Density-matrix bounds for cyclic N₃H₃ as the N1–N3 bond stretches, (8e, 8o)

The model geometry is Cs, with these bond lengths in Å: N1–N2, N2–N3 1.43; N1–N3 1.43; N1–H1, N3–H3 1.02; N2–H2 1.02. Angles: H2–N2–N1 106°, H1–N1–N2 105°. Dihedrals: N3–N2–N1–H1 −105°, H2–N2–N1–N3 about −100°. From there N1–N3 is set to r = 1.3, 1.43, 1.6, 1.7, 1.9, 2 and 2.2 Å, with the other exactly given coordinates fixed. At each point H is the Coulomb Hamiltonian of 8 electrons in the 8 natural orbitals of a ¹A′ CASSCF/cc-pVDZ solution, with 8 inner orbitals (5 a′, 3 a″) kept full. This finite model is defined by its integrals in double precision, and its lower bounds say nothing about the continuum.

Orbitals at 1.43 Å (Cs labels; main atomic weights):
1 (a′): σ(N2–H2); N2 2p 54%, H2 1s 34%
2 (a′): σ(N–N); N1/N3 2p 64%, N2 2p 30%
3 (a′): σ(N1–N3); N1/N3 2p 82%, N2 2p 15%
4 (a″): σ(N1–N2, N2–N3); N2 2p 52%, N1/N3 2p 46%
5 (a″): σ*(N–N); N1/N3 2p 66%, N2 2p 33%
6 (a′): σ*(N1–N2, N2–N3); N1/N3 2p 37%, N2 2p 36%
7 (a″): σ*(N1–N3); N1/N3 2p 64%, N1/N3 2s 22%
8 (a′): σ*(N2–H2); H2 1s 56%, N2 2p 29%

E(r) is H's lowest singlet eigenvalue, in millihartree (mEh) from −164.960 hartree. The correlation energy will mean its depth below the restricted Hartree–Fock solution of H that is reached from Φ, the closed-shell determinant of these orbitals with most weight in that state. How do the lower bounds hold up along this path, and do MP2 or coupled cluster fall below them?

Energy bounds are rounded outwards (lower ones down, upper ones up), and MP2, CCSD and CCSD(T) energies towards E. The bounds' gaps, and the percentages that follow, come from the printed numbers.

⟨H⟩ is linear in the one- and two-electron density matrices (the moments), so its minimum under conditions that every state obeys is a lower bound, here certified in interval arithmetic. The minimizing moments are called the optimum. With annihilators a, occupations n = a†a and their total N, ⟨B†B⟩ ≥ 0 for any linear combination B of monomials aa (D), a†a† (Q) or a†a (G). For aaa (T1) or a†aa (T2), the three-electron terms cancel in ⟨B†B + BB†⟩ ≥ 0. The moments are spin-invariant, and obey the sum rules ⟨X(N − 8)⟩ = ⟨XS_z⟩ = 0 for X = 1 or a†a.

Full CI gives the trial state Ψ (¹A′), which is numerically exact, so the gaps below are the lower bounds' own slack.
r | natural occupations | weight of Φ | correlation energy | E ≤
1.3 Å | 1.98 1.98 1.96 1.95 0.05 0.03 0.02 0.02 | 0.94 | 125 | −114.669
1.43 Å | 1.98 1.97 1.96 1.95 0.05 0.03 0.03 0.02 | 0.93 | 133 | −133.356
1.6 Å | 1.98 1.97 1.96 1.93 0.08 0.04 0.03 0.02 | 0.92 | 145 | −128.224
1.7 Å | 1.98 1.97 1.96 1.90 0.11 0.04 0.03 0.02 | 0.90 | 153 | −118.988
1.9 Å | 1.98 1.97 1.96 1.80 0.20 0.04 0.03 0.02 | 0.86 | 172 | −97.809
2 Å | 1.98 1.97 1.96 1.72 0.28 0.03 0.03 0.02 | 0.82 | 183 | −87.873
2.2 Å | 1.98 1.97 1.97 1.51 0.49 0.03 0.03 0.02 | 0.72 | 212 | −70.252

Lower bounds, with each gap as a share of the correlation energy:
r | DQ | DQG | DQG+T1 | DQG+T1+T2
1.3 Å | −708 (475%) | −126.41 (9.4%) | −118.01 (2.7%) | −115.221 (0.44%)
1.43 Å | −785 (490%) | −145.80 (9.4%) | −137.09 (2.8%) | −134.034 (0.51%)
1.6 Å | −815 (474%) | −141.85 (9.4%) | −132.72 (3.1%) | −129.078 (0.59%)
1.7 Å | −825 (461%) | −133.39 (9.4%) | −124.00 (3.3%) | −119.913 (0.60%)
1.9 Å | −834 (428%) | −113.55 (9.2%) | −103.80 (3.5%) | −98.749 (0.55%)
2 Å | −835 (408%) | −103.78 (8.7%) | −94.12 (3.4%) | −88.764 (0.49%)
2.2 Å | −838 (362%) | −85.59 (7.2%) | −76.15 (2.8%) | −71.022 (0.36%)
mean seconds | 0.09 | 0.2 | 0.5 | 3.9

Next is the DQG optimum, uncertified. An eigenvalue is the least value of a condition's mean square over B with coefficients of norm 1 (– if above −10⁻⁵).
r | DQG gap | largest difference from Ψ's occupations | T1 eigenvalue | T2 eigenvalue | gap closed by T1
1.3 Å | 11.741 | 0.0076 | −0.0060 | −0.0085 | 72%
1.43 Å | 12.444 | 0.0076 | −0.0066 | −0.010 | 70%
1.6 Å | 13.626 | 0.0093 | −0.0081 | −0.012 | 67%
1.7 Å | 14.402 | 0.010 | −0.0091 | −0.013 | 65%
1.9 Å | 15.741 | 0.0090 | −0.012 | −0.017 | 62%
2 Å | 15.907 | 0.0090 | −0.011 | −0.017 | 61%
2.2 Å | 15.338 | 0.015 | −0.0096 | −0.016 | 62%

At 1.43 Å, Ψ has the leading weights |22220000⟩ 0.931, |22111100⟩ 0.0072, |02220002⟩ 0.0067 (digits are occupations of that point's natural orbitals, in order). The DQG optimum violates T2, for example on orbitals 2 [σ(N–N)], 3 [σ(N1–N3)], 4 [σ(N1–N2, N2–N3)], 5 [σ*(N–N)], 6 [σ*(N1–N2, N2–N3)] and 7 [σ*(N1–N3)]. Take B₁ = a†₂↓a₇↑a₃↑, B₂ = a†₂↓a₆↑a₄↑ and B₃ = a†₂↓a₅↑a₂↑ (braces are anticommutators).
rounded mean of | Ψ | DQG
{B₁†, B₁} = (1−n₂↓)n₃↑n₇↑ + n₂↓(1−n₃↑)(1−n₇↑) = n₂↓ − n₂↓n₃↑ − n₂↓n₇↑ + n₃↑n₇↑ | 0.0171 | 0.0226
{B₂†, B₂} = (1−n₂↓)n₄↑n₆↑ + n₂↓(1−n₄↑)(1−n₆↑) | 0.0173 | 0.0219
{B₃†, B₃} = n₂↑(1−n₂↓)n₅↑ + (1−n₂↑)n₂↓(1−n₅↑) | 0.0114 | 0.0028
{B₁†, B₂} = [(1−n₂↓) + n₂↓]a†₃↑a†₇↑a₆↑a₄↑ = a†₃↑a†₇↑a₆↑a₄↑ | 0.0037 | 0.0044
{B₁†, B₃} = [(1−n₂↓) + n₂↓]a†₃↑a†₇↑a₅↑a₂↑ = a†₃↑a†₇↑a₅↑a₂↑ | 0.0082 | 0.0087
{B₂†, B₃} = [(1−n₂↓) + n₂↓]a†₄↑a†₆↑a₅↑a₂↑ = a†₄↑a†₆↑a₅↑a₂↑ | −0.0081 | −0.0087
For B = B₁ − B₂ − 2B₃, the last column gives ⟨B†B + BB†⟩ = 0.0226 + 0.0219 + 4×0.0028 − 2×0.0044 − 4×0.0087 − 4×0.0087 = −0.0227, against 0.0074 in Ψ. Alone, this 3×3 block gives E ≥ −144.87, closing 7.5% of the gap.

That optimum also violates T1, for example on orbitals 2 [σ(N–N)], 6 [σ*(N1–N2, N2–N3)] and 7 [σ*(N1–N3)]. For B = a₇↑a₆↑a₂↑, {B†, B} = n₂↑n₆↑n₇↑ + (1−n₂↑)(1−n₆↑)(1−n₇↑) = 1 − n₂↑ − n₆↑ − n₇↑ + n₂↑n₆↑ + n₂↑n₇↑ + n₆↑n₇↑ has the mean 0.001 in Ψ, but −0.003 in that optimum. Alone, this inequality gives E ≥ −145.61, closing 1.5% of the gap.

At 2 Å, where the DQG gap is largest in mEh, Ψ has the leading weights |22220000⟩ 0.823, |22202000⟩ 0.127, |21120110⟩ 0.0083. The DQG optimum violates T2, for example on orbitals 4 [σ(N1–N3)], 5 [σ*(N1–N3)] and 7 [σ*(N1–N2, N2–N3)]. Take B₁ = a†₇↓a₅↑a₄↓ and B₂ = a†₇↑a₅↑a₄↑.
rounded mean of | Ψ | DQG
{B₁†, B₁} = n₄↓n₅↑(1−n₇↓) + (1−n₄↓)(1−n₅↑)n₇↓ = n₇↓ + n₄↓n₅↑ − n₄↓n₇↓ − n₅↑n₇↓ | 0.0040 | 0.0002
{B₂†, B₂} = n₄↑n₅↑(1−n₇↑) + (1−n₄↑)(1−n₅↑)n₇↑ | 0.0016 | −0.0001
{B₁†, B₂} = −[n₅↑ + (1−n₅↑)]a†₄↓a†₇↑a₇↓a₄↑ = −a†₄↓a†₇↑a₇↓a₄↑ | −0.0007 | −0.0035
The last column's −0.0001 for B₂ is already impossible, and the cross term makes it worse. For B = B₁ + B₂, ⟨B†B + BB†⟩ = 0.0002 − 0.0001 − 2×0.0035 = −0.0069, against 0.0042 in Ψ. Alone, this 2×2 block gives E ≥ −103.67, closing 0.7% of the gap.

That optimum also violates T1, for example on orbitals 3 [σ(N1–N2, N2–N3)], 4 [σ(N1–N3)] and 5 [σ*(N1–N3)]. Take B₁ = a₅↑a₄↑a₃↓ and B₂ = a₅↓a₄↑a₃↑.
rounded mean of | Ψ | DQG
{B₁†, B₁} = n₃↓n₄↑n₅↑ + (1−n₃↓)(1−n₄↑)(1−n₅↑) = 1 − n₃↓ − n₄↑ − n₅↑ + n₃↓n₄↑ + n₃↓n₅↑ + n₄↑n₅↑ | 0.0016 | 0.0007
{B₂†, B₂} = n₃↑n₄↑n₅↓ + (1−n₃↑)(1−n₄↑)(1−n₅↓) | 0.0037 | −0.0003
{B₁†, B₂} = [n₄↑ + (1−n₄↑)]a†₃↓a†₅↑a₅↓a₃↑ = a†₃↓a†₅↑a₅↓a₃↑ | 0.0004 | 0.0034
The last column's −0.0003 for B₂ is already impossible, and the cross term makes it worse. For B = B₁ − B₂, ⟨B†B + BB†⟩ = 0.0007 − 0.0003 − 2×0.0034 = −0.0064, against 0.0045 in Ψ. Alone, this 2×2 block gives E ≥ −103.71, closing 0.4% of the gap.

At 2.2 Å, Ψ has the leading weights |22220000⟩ 0.723, |22202000⟩ 0.231, |21120110⟩ 0.0072. The DQG optimum violates T2, for example on orbitals 3 [σ(N1–N2, N2–N3)], 4 [mixed], 5 [σ*(N1–N3)] and 6 [σ*(N1–N2, N2–N3)]. Take B₁ = a†₃↓a₄↓a₄↑ and B₂ = a†₆↑a₅↑a₄↑.
rounded mean of | Ψ | DQG
{B₁†, B₁} = (1−n₃↓)n₄↑n₄↓ + n₃↓(1−n₄↑)(1−n₄↓) = n₃↓ − n₃↓n₄↑ − n₃↓n₄↓ + n₄↑n₄↓ | 0.2481 | 0.2371
{B₂†, B₂} = n₄↑n₅↑(1−n₆↑) + (1−n₄↑)(1−n₅↑)n₆↑ | 0.0016 | −0.0007
{B₁†, B₂} = [n₄↑ + (1−n₄↑)]a†₄↓a†₆↑a₅↑a₃↓ = a†₄↓a†₆↑a₅↑a₃↓ | −0.0096 | −0.0221
The last column's −0.0007 for B₂ is already impossible, and the cross term makes it worse. For B = B₁ + 7B₂, ⟨B†B + BB†⟩ = 0.2371 − 49×0.0007 − 14×0.0221 = −0.1066, against 0.1921 in Ψ. Alone, this 2×2 block, the better of two tried, gives E ≥ −85.46, closing 0.8% of the gap.

MP2, CCSD (iterated from the CISD amplitudes) and CCSD(T) are floating-point values for the same H, on the restricted Hartree–Fock solution that Φ relaxes to.
r | HOMO–LUMO gap (hartree) | MP2 | CCSD | CCSD(T)
1.3 Å | 0.95 | −89.7 | −113.85 | −114.24
1.43 Å | 0.95 | −105.9 | −132.44 | −132.87
1.6 Å | 0.78 | −97.5 | −126.99 | −127.55
1.7 Å | 0.68 | −85.9 | −117.47 | −118.17
1.9 Å | 0.52 | −57.4 | −95.5 | −96.72
2 Å | 0.46 | −41.9 | −85.1 | −86.76
2.2 Å | 0.37 | −8.1 | −66.7 | −69.69
All the values shown lie above the upper bounds, and so above E.

One point's lower bound and another's upper bound enclose E(2.2 Å) − E(1.43 Å), which the trial energies put at 63.104.
conditions | at least | at most | width over that
DQG | −85.59 − (−133.356) = 47.766 | −70.252 − (−145.80) = 75.548 | 44%
DQG+T1 | −76.15 − (−133.356) = 57.206 | −70.252 − (−137.09) = 66.838 | 15%
DQG+T1+T2 | −71.022 − (−133.356) = 62.334 | −70.252 − (−134.034) = 63.782 | 2.3%
DQG+T1 proves that 1.43 Å is the lowest of these points in this orbital space, whereas DQG cannot rule out 1.6 Å or 1.7 Å.